A sum of squares for an Anderson impurity model on a square

The operator cᵢσ removes an electron of spin σ, with nᵢσ = c†ᵢσcᵢσ and nᵢ = nᵢ↑ + nᵢ↓. Summing over both spins, over all sites and over the bonds 1–2, 1–4, 2–3, 3–4, H = −Σ t(c†ᵢσcⱼσ + h.c.) + Σ U nᵢ↑nᵢ↓ + Σ ε nᵢ. There are N particles. Enclose the lowest eigenvalue E₀ for
  (a) t = 1; U = 8 on site 1 and 0 elsewhere; ε = −2 on site 1 and 0 elsewhere; N = 4
  (b) t = 1; U = 4 on site 1 and 0 elsewhere; ε = −1 on site 1 and 0 elsewhere; N = 4

Bounds are rounded outwards (lower ones down, upper ones up). Unless stated otherwise, percentages come from the rounded numbers as printed.

(a) The aim is to write the energy as a constant plus squares A†A, whose means cannot be negative. H is unchanged by complex conjugation, ↑ ↔ ↓ and the site permutation (2 4). Average the ground state over the group that these generate, and write ≃ between operators that then have equal means. Then H ≃ −4n₁↑ − 8c†₁↑c₂↑ − 8c†₂↑c₃↑ + 8n₁↑n₁↓. Take
  A₁ = 4c₁↑ − 4c₂↑ + 6c₃↑ − 7c₄↑
    A₁†A₁ = 16n₁↑ + 16n₂↑ + 36n₃↑ + 49n₄↑ − (16c†₁↑c₂↑ − 24c†₁↑c₃↑ + 28c†₁↑c₄↑ + 24c†₂↑c₃↑ − 28c†₂↑c₄↑ + 42c†₃↑c₄↑ + h.c.) ≃ 16n₁↑ + 65n₂↑ + 36n₃↑ − 88c†₁↑c₂↑ + 48c†₁↑c₃↑ − 132c†₂↑c₃↑ + 56c†₂↑c₄↑
  A₂ = 7c†₁↑ − 3c†₃↑ − 9n₁↓c†₁↑
    A₂†A₂ = 58 − 49n₁↑ − 45n₁↓ − 9n₃↑ + 45n₁↑n₁↓ + (21c†₁↑c₃↑ − 27n₁↓c†₁↑c₃↑ + h.c.) ≃ 58 − 94n₁↑ − 9n₃↑ + 42c†₁↑c₃↑ + 45n₁↑n₁↓ − 54n₁↑c†₁↓c₃↓
  A₃ = 10c†₁↑ + 7c†₂↑ + 7c†₃↑ + 8c†₄↑ − 4n₁↓c†₁↑
    A₃†A₃ = 262 − 100n₁↑ − 64n₁↓ − 49n₂↑ − 49n₃↑ − 64n₄↑ + 64n₁↑n₁↓ − (70c†₁↑c₂↑ + 70c†₁↑c₃↑ + 80c†₁↑c₄↑ + 49c†₂↑c₃↑ + 56c†₂↑c₄↑ + 56c†₃↑c₄↑ − 28n₁↓c†₁↑c₂↑ − 28n₁↓c†₁↑c₃↑ − 32n₁↓c†₁↑c₄↑ + h.c.) ≃ 262 − 164n₁↑ − 113n₂↑ − 49n₃↑ − 300c†₁↑c₂↑ − 140c†₁↑c₃↑ − 210c†₂↑c₃↑ − 112c†₂↑c₄↑ + 64n₁↑n₁↓ + 120n₁↑c†₁↓c₂↓ + 56n₁↑c†₁↓c₃↓
  A₄ = c†₁↓c₄↓ − 6n₁↑n₁↓
    A₄†A₄ = n₄↓ + 36n₁↑n₁↓ − n₁↓n₄↓ − (6n₁↑c†₁↓c₄↓ + h.c.) ≃ n₂↑ + 36n₁↑n₁↓ − n₁↑n₂↑ − 12n₁↑c†₁↓c₂↓
  (Σn − 4) ≃ −4 + 2n₁↑ + 4n₂↑ + 2n₃↑, whose mean is 0
Let W = 2A₁†A₁ + A₂†A₂ + A₃†A₃ + 10A₄†A₄ − 7(Σn − 4), and compare it with the energy term by term:
operator | coefficient in W | in 60H
c†₁↑c₂↑ | 2·(−88) − 300 = −476 | −480
c†₂↑c₃↑ | 2·(−132) − 210 = −474 | −480
n₁↑n₁↓ | 45 + 64 + 10·36 = 469 | 480
n₁↑ | 2·16 − 94 − 164 − 7·2 = −240 | −240
c†₁↑c₃↑ | 2·48 + 42 − 140 = −2 | 0
n₂↑ | 2·65 − 113 + 10 − 7·4 = −1 | 0
c†₂↑c₄↑ | 2·56 − 112 = 0 | 0
n₃↑ | 2·36 − 9 − 49 − 7·2 = 0 | 0
n₁↑c†₁↓c₃↓ | −54 + 56 = 2 | 0
n₁↑c†₁↓c₂↓ | 120 + 10·(−12) = 0 | 0
n₁↑n₂↑ | 10·(−1) = −10 | 0
1 | 58 + 262 − 7·(−4) = 348 | 0
So 60H ≃ W − 348 + n₂↑ − 4c†₁↑c₂↑ + 2c†₁↑c₃↑ − 6c†₂↑c₃↑ + 11n₁↑n₁↓ + 10n₁↑n₂↑ − 2n₁↑c†₁↓c₃↓. As ⟨W⟩ ≥ 0 and products of n's have means in [0, 1] and the other terms in [−½, ½], E₀ ≥ (−348 − 2 − 1 − 3 − 1)/60 = −71/12 ≥ −5.9167.

For an upper bound, take the product (unnormalized; a ket lists its sites' occupations 0, ↑, ↓ or 2, and its own creation operators stand in the order of those sites, ↑ before ↓):
  |20⟩ + 3|↑↓⟩ − 3|↓↑⟩ + 2|02⟩ on sites 1 and 2, with ⟨c†₁↑c₂↑⟩ = ⟨c†₁↓c₂↓⟩ = 9/23, ⟨n₁↑n₁↓⟩ = 1/23, ⟨n₁↑⟩ = ⟨n₁↓⟩ = 10/23
  |20⟩ + |↑↓⟩ − |↓↑⟩ + |02⟩ on sites 3 and 4, with ⟨c†₃↑c₄↑⟩ = ⟨c†₃↓c₄↓⟩ = 1/2
The blocks are created one after another. Between two of them, hopping has mean 0, and densities are independent. This gives −4·(9/23) − 4·(1/2) = −82/23 from the hopping, 8·(1/23) = 8/23 from the interaction and −4·(10/23) = −40/23 from the site terms. So ⟨H⟩ = −114/23 ≤ −4.9565.

Hence −5.9167 ≤ E₀ ≤ −4.9565, a gap of 27% of the energy that the trial state gains by hopping (3.565). Numerically (uncertified) E₀ ≈ −5.3091, so the lower bound has 63% of the slack. Of the unrounded lower bound's slack in the ground state, in shares rounded to add up, the squares in turn hold 20%, 19%, 27%, 15%, and the leftover terms 19%, on average over the degenerate ground states.

(b) Average as before. Then H ≃ −2n₁↑ − 8c†₁↑c₂↑ − 8c†₂↑c₃↑ + 4n₁↑n₁↓. Take
  A₁ = c₁↑ − c₂↑ + c₃↑ − c₄↑
    A₁†A₁ = n₁↑ + n₂↑ + n₃↑ + n₄↑ − (c†₁↑c₂↑ − c†₁↑c₃↑ + c†₁↑c₄↑ + c†₂↑c₃↑ − c†₂↑c₄↑ + c†₃↑c₄↑ + h.c.) ≃ n₁↑ + 2n₂↑ + n₃↑ − 4c†₁↑c₂↑ + 2c†₁↑c₃↑ − 4c†₂↑c₃↑ + 2c†₂↑c₄↑
  A₂ = c†₁↑ + c†₂↑ + c†₃↑ + c†₄↑
    A₂†A₂ = 4 − n₁↑ − n₂↑ − n₃↑ − n₄↑ − (c†₁↑c₂↑ + c†₁↑c₃↑ + c†₁↑c₄↑ + c†₂↑c₃↑ + c†₂↑c₄↑ + c†₃↑c₄↑ + h.c.) ≃ 4 − n₁↑ − 2n₂↑ − n₃↑ − 4c†₁↑c₂↑ − 2c†₁↑c₃↑ − 4c†₂↑c₃↑ − 2c†₂↑c₄↑
  A₃ = c†₁↑ − n₁↓c†₁↑
    A₃†A₃ = 1 − n₁↑ − n₁↓ + n₁↑n₁↓ ≃ 1 − 2n₁↑ + n₁↑n₁↓
  A₄ = n₁↑n₁↓
    A₄² = n₁↑n₁↓
Let W = A₁†A₁ + A₂†A₂ + A₃†A₃ + 3A₄²:
operator | in W | in H
c†₁↑c₂↑ | −4 − 4 = −8 | −8
c†₂↑c₃↑ | −4 − 4 = −8 | −8
n₁↑n₁↓ | 1 + 3 = 4 | 4
n₁↑ | 1 − 1 − 2 = −2 | −2
c†₁↑c₃↑ | 2 − 2 = 0 | 0
n₂↑ | 2 − 2 = 0 | 0
c†₂↑c₄↑ | 2 − 2 = 0 | 0
n₃↑ | 1 − 1 = 0 | 0
1 | 4 + 1 = 5 | 0
So H ≃ W − 5. As ⟨W⟩ ≥ 0, E₀ ≥ −5.

For an upper bound, take the product:
  |20⟩ + 2|↑↓⟩ − 2|↓↑⟩ + 2|02⟩ on sites 1 and 2, with ⟨c†₁↑c₂↑⟩ = ⟨c†₁↓c₂↓⟩ = 6/13, ⟨n₁↑n₁↓⟩ = 1/13, ⟨n₁↑⟩ = ⟨n₁↓⟩ = 5/13
  |20⟩ + |↑↓⟩ − |↓↑⟩ + |02⟩ on sites 3 and 4, with ⟨c†₃↑c₄↑⟩ = ⟨c†₃↓c₄↓⟩ = 1/2
This gives −4·(6/13) − 4·(1/2) = −50/13 from the hopping, 4·(1/13) = 4/13 from the interaction and −2·(5/13) = −10/13 from the site terms. So ⟨H⟩ = −56/13 ≤ −4.3076.

Hence −5 ≤ E₀ ≤ −4.3076, a gap of 18% of the energy that the trial state gains by hopping (3.846). Numerically E₀ ≈ −4.5248, so the lower bound has 69% of the slack. The squares hold 9%, 28%, 31%, 32%.